A ring of 21 squares around 1/2 of a flux quantum

· · · A · ·
B C D E F ·
G H ○ I J ·
K L M N O ·
P Q R S T U

A flux f = 1/2 threads the hole ○, and the lettered unit squares are field-free, with Neumann walls. Bound the lowest eigenvalue λ₁ of the continuum magnetic Laplacian.

Bounds, including those on the difference between two levels, are rounded outwards (lower ones down, upper ones up). Gaps and that difference come from the printed bounds.

For an upper bound, let ψ have constant modulus, and let its phase change only across the strips from the hole to the outside: D of length 1; GH, IJ and MR of length 2. They add like resistors, to Σ1/length = 5/2, so λ₁ ≤ π²/(21×5/2) ≤ 0.188.

From below, split ψ into its means on the squares and a remainder, which costs at least π². That gives 1/λ₁ ≤ 1/a + 1/π², where a is the lowest level of the squares' graph Laplacian, with the phase π on LM and QR. Less 0.0574, that matrix has these Gaussian pivots:

square | neighbours | diagonal | pivot
A | E | 0.9426 | 0.943
B | C G | 1.9426 | 1.943
C | B D H | 2.9426 | 2.428
D | C E | 1.9426 | 1.531
E | A D F I | 3.9426 | 2.228
F | E J | 1.9426 | 1.494
G | B H K | 2.9426 | 2.278
H | C G L | 2.9426 | 1.646
I | E J N | 2.9426 | 2.331
J | F I O | 2.9426 | 1.524
K | G L P | 2.9426 | 2.295
L | H K M Q | 3.9426 | 2.512
M | L N R | 2.9426 | 2.544
N | I M O S | 3.9426 | 2.946
O | J N T | 2.9426 | 1.647
P | K Q | 1.9426 | 1.343
Q | L P R | 2.9426 | 1.271
R | M Q S | 2.9426 | 1.256
S | N R T | 2.9426 | 1.370
T | O S U | 2.9426 | 1.061
U | T | 0.9426 | 0.00053

All 21 are positive, so a > 0.0574 and λ₁ ≥ 0.0570. On Crouzeix–Raviart triangles of diameter h:

h | edges | Liu's bound | linear Ritz | gap/Ritz | time
1 | 139 | 0.0623 | 0.0793 | 21% | 60 ms
1/2 | 530 | 0.0666 | 0.0735 | 9.4% | 70 ms
1/4 | 2068 | 0.0685 | 0.0713 | 3.9% | 0.1 s
1/8 | 8168 | 0.0693 | 0.0704 | 1.6% | 0.7 s

Given Liu's bound on a higher level, Lehmann–Goerisch with quartic elements encloses two.

f | graph bound | given | λ₁ | λ₂ | strips' bound
1/10 | 0.00325 | λ₃ ≥ 0.408 | 0.003940 to 0.003941 | 0.2658 to 0.2659 | 2π²/2625 ≤ 0.00752
1/5 | 0.0127 | λ₃ ≥ 0.435 | 0.01551 to 0.01552 | 0.2294 to 0.2295 | 8π²/2625 ≤ 0.0301
3/10 | 0.0279 | λ₃ ≥ 0.461 | 0.03381 to 0.03383 | 0.1890 to 0.1891 | 6π²/875 ≤ 0.0677
2/5 | 0.0460 | λ₃ ≥ 0.478 | 0.05603 to 0.05605 | 0.1523 to 0.1524 | 32π²/2625 ≤ 0.121
9/20 | 0.0538 | λ₃ ≥ 0.482 | 0.06567 to 0.06568 | 0.1390 to 0.1391 | 27π²/1750 ≤ 0.153
1/2 | 0.0570 | λ₃ ≥ 0.484 | 0.06985 to 0.06986 | 0.1336 to 0.1337 | 2π²/105 ≤ 0.188

At f = 1/2 they avoid crossing by 0.0637 to 0.0639, and the lower quartic state has these probabilities, in percent and uncertified:

  ·   ·   · 2.2   ·   ·
2.1 1.0 0.3 2.3 3.8   ·
3.3 2.8   ○ 4.3 5.1   ·
4.9 5.1 6.0 6.4 6.8   ·
5.9 6.2 6.8 7.5 8.2 9.0